Ground-state phase diagram of the Ising model on the centred square lattice

The infinite centred square lattice consists of the integer points (x, y), of type A where x + y is even and B where it is odd, with metric R² = x² + y². Each site has a spin σ = ±1, and H = Σ J σᵢσⱼ, counting each pair once, with couplings labelled by symmetry class.

class | R² | example | pairs per site
1 | 1 | (0,0) to (1,0), A–B | 2
2 | 2 | (0,0) to (1,1), A–A | 1
2′ | 2 | (1,0) to (0,1), B–B | 1
3′ | 4 | (−1,0) to (1,0), B–B | 1

Bound the ground-state energy per site, E₀, for all real J₁, J₂, J₂′ and J₃′.

With spatial averages C = ⟨σᵢσⱼ⟩, the energy per site is E = 2J₁C₁ + J₂C₂ + J₂′C₂′ + J₃′C₃′. An inequality that holds in every state of a small cluster can be averaged over all the cluster's symmetry images. That makes it a linear constraint on these moments in any configuration, periodic or not. Below, a, b, c, … are the values on a cluster's sites, in order, and brackets give the classes of their pairs.

On the straight row a (−1,0), b (0,0), c (1,0) [ab, bc in class 1; ac in 3′], ⟨(a−b+c)²⟩ = 3 − 4C₁ + 2C₃′ ≥ 1, as the sum is odd, so L₁ = 1 − 2C₁ + C₃′ ≥ 0.
On the right triangle a (0,0), b (1,0), c (0,1) [ab, ac in 1; bc in 2′], (b+c−a)² ≥ 1 gives L₂ = 1 − 2C₁ + C₂′ ≥ 0.
On (0,0), (1,0), (1,1) [ab, bc in 1; ac in 2], (a−b+c)² ≥ 1 gives L₃ = 1 − 2C₁ + C₂ ≥ 0.
On (−1,0), (1,0), (0,1) [ac, bc in 2′; ab in 3′], (a+b−c)² ≥ 1 gives L₄ = 1 − 2C₂′ + C₃′ ≥ 0.
On the sites of L₁, (a+b+c)² ≥ 1 gives L₅ = 1 + 2C₁ + C₃′ ≥ 0.
On the sites of L₂, (a+b+c)² ≥ 1 gives L₆ = 1 + 2C₁ + C₂′ ≥ 0.
On the sites of L₃, (a+b+c)² ≥ 1 gives L₇ = 1 + 2C₁ + C₂ ≥ 0.
On the centred square a (0,−1), b (−1,0), c (0,0), d (1,0), e (0,1) [ac, bc, cd, ce in 1; ab, ad, be, de in 2′; ae, bd in 3′], ⟨(a+b−c+d+e)²⟩ = 5 − 8C₁ + 8C₂′ + 4C₃′ ≥ 1, so L₈ = 1 − 2C₁ + 2C₂′ + C₃′ ≥ 0.
On the sites of L₈, ⟨(a+b+c+d+e)²⟩ = 5 + 8C₁ + 8C₂′ + 4C₃′ ≥ 1, so L₉ = 1 + 2C₁ + 2C₂′ + C₃′ ≥ 0.

These, with the obvious 1 − C₂ ≥ 0 and 1 − C₃′ ≥ 0, enclose a polytope with 11 vertices. As E is linear, its least value at a vertex bounds E₀ from below.

vertex | k with Lₖ = 0 | C₁ | C₂ | C₂′ | C₃′ | E
I | 1, 2, 3, 4 | 1 | 1 | 1 | 1 | 2J₁ + J₂ + J₂′ + J₃′
II | 4, 5, 6, 7 | −1 | 1 | 1 | 1 | J₂ + J₂′ + J₃′ − 2J₁
III | 1, 4, 5, 8, 9 | 0 | 1 | 0 | −1 | J₂ − J₃′
IV | 2, 6, 8, 9 | 0 | 1 | −1 | 1 | J₂ − J₂′ + J₃′
V | 3, 4, 7 | 0 | −1 | 1 | 1 | J₂′ + J₃′ − J₂
VI | 2, 3, 6, 7, 8, 9 | 0 | −1 | −1 | 1 | J₃′ − J₂ − J₂′
VII | 1, 2, 8 | 1/2 | 1 | 0 | 0 | J₁ + J₂
VIII | 1, 2, 3, 8 | 1/2 | 0 | 0 | 0 | J₁
IX | 1, 3, 4, 5, 7, 8, 9 | 0 | −1 | 0 | −1 | −J₂ − J₃′
X | 5, 6, 9 | −1/2 | 1 | 0 | 0 | J₂ − J₁
XI | 5, 6, 7, 9 | −1/2 | 0 | 0 | 0 | −J₁

Periodic structures realize these:
I: σ = +1 everywhere.
II: σ = +1 on type A and σ = −1 on type B.
III: σ = +1 only where x − y ≡ 1 mod 4 (4-site cell).
IV: σ = −1 only at (1,0), with periods (2,0), (0,2) (4-site √2×√2 cell).
V: σ = −1 only at (0,0), with periods (2,0), (0,2) (4-site √2×√2 cell).
VI: σ = −1 only where x ≡ 0 mod 2 (4-site √2×√2 cell).
VII: σ = −1 only at (1,0), with periods (2,2), (2,−2) (8-site 2×2 cell).
VIII: σ = −1 only where y ≡ 0, 1 mod 4 (8-site cell).
IX: σ = −1 only at (0,0), (1,0), (0,1), (0,2), with periods (2,2), (2,−2) (8-site 2×2 cell).
X: σ = +1 only at (1,0), (1,2), (0,3), with periods (2,2), (2,−2) (8-site 2×2 cell).
XI: σ = −1 only where 2x + y ≡ 0, 1 mod 4 (8-site cell).

As all 11 are realized, the bound is always exact. A realized vertex is a ground state wherever no adjacent vertex (in brackets) is lower, for example:
IX: 2J₁ + 2J₂ + J₂′ + 2J₃′ ≥ 0 (I), 2J₂ + J₂′ + 2J₃′ ≥ 2J₁ (II), J₂ ≥ 0 (III), J₂′ + 2J₃′ ≥ 0 (V), 2J₃′ ≥ J₂′ (VI), J₁ + J₂ + J₃′ ≥ 0 (VIII), J₂ + J₃′ ≥ J₁ (XI).
X: J₂′ + J₃′ ≥ J₁ (II), J₁ ≥ J₃′ (III), J₁ + J₃′ ≥ J₂′ (IV), J₂ ≤ 0 (XI).
XI: J₂ + J₂′ + J₃′ ≥ J₁ (II), J₁ + J₃′ ≥ J₂ + J₂′ (VI), J₁ ≥ J₂ + J₃′ (IX), J₂ ≥ 0 (X).

The last table starts from the box in which each moment has its own range, and admits the Lₖ by cluster size. It counts the region's vertices and those that a structure realizes. The searches whose results were kept took under 0.01 s, with candidate clusters and inequalities already listed.

inequalities | vertices | realized | relative volume
none | 16 | 2 | 6.62
up to 3 sites | 9 | 7 | 1.24
up to 5 sites | 11 | 11 | 1.00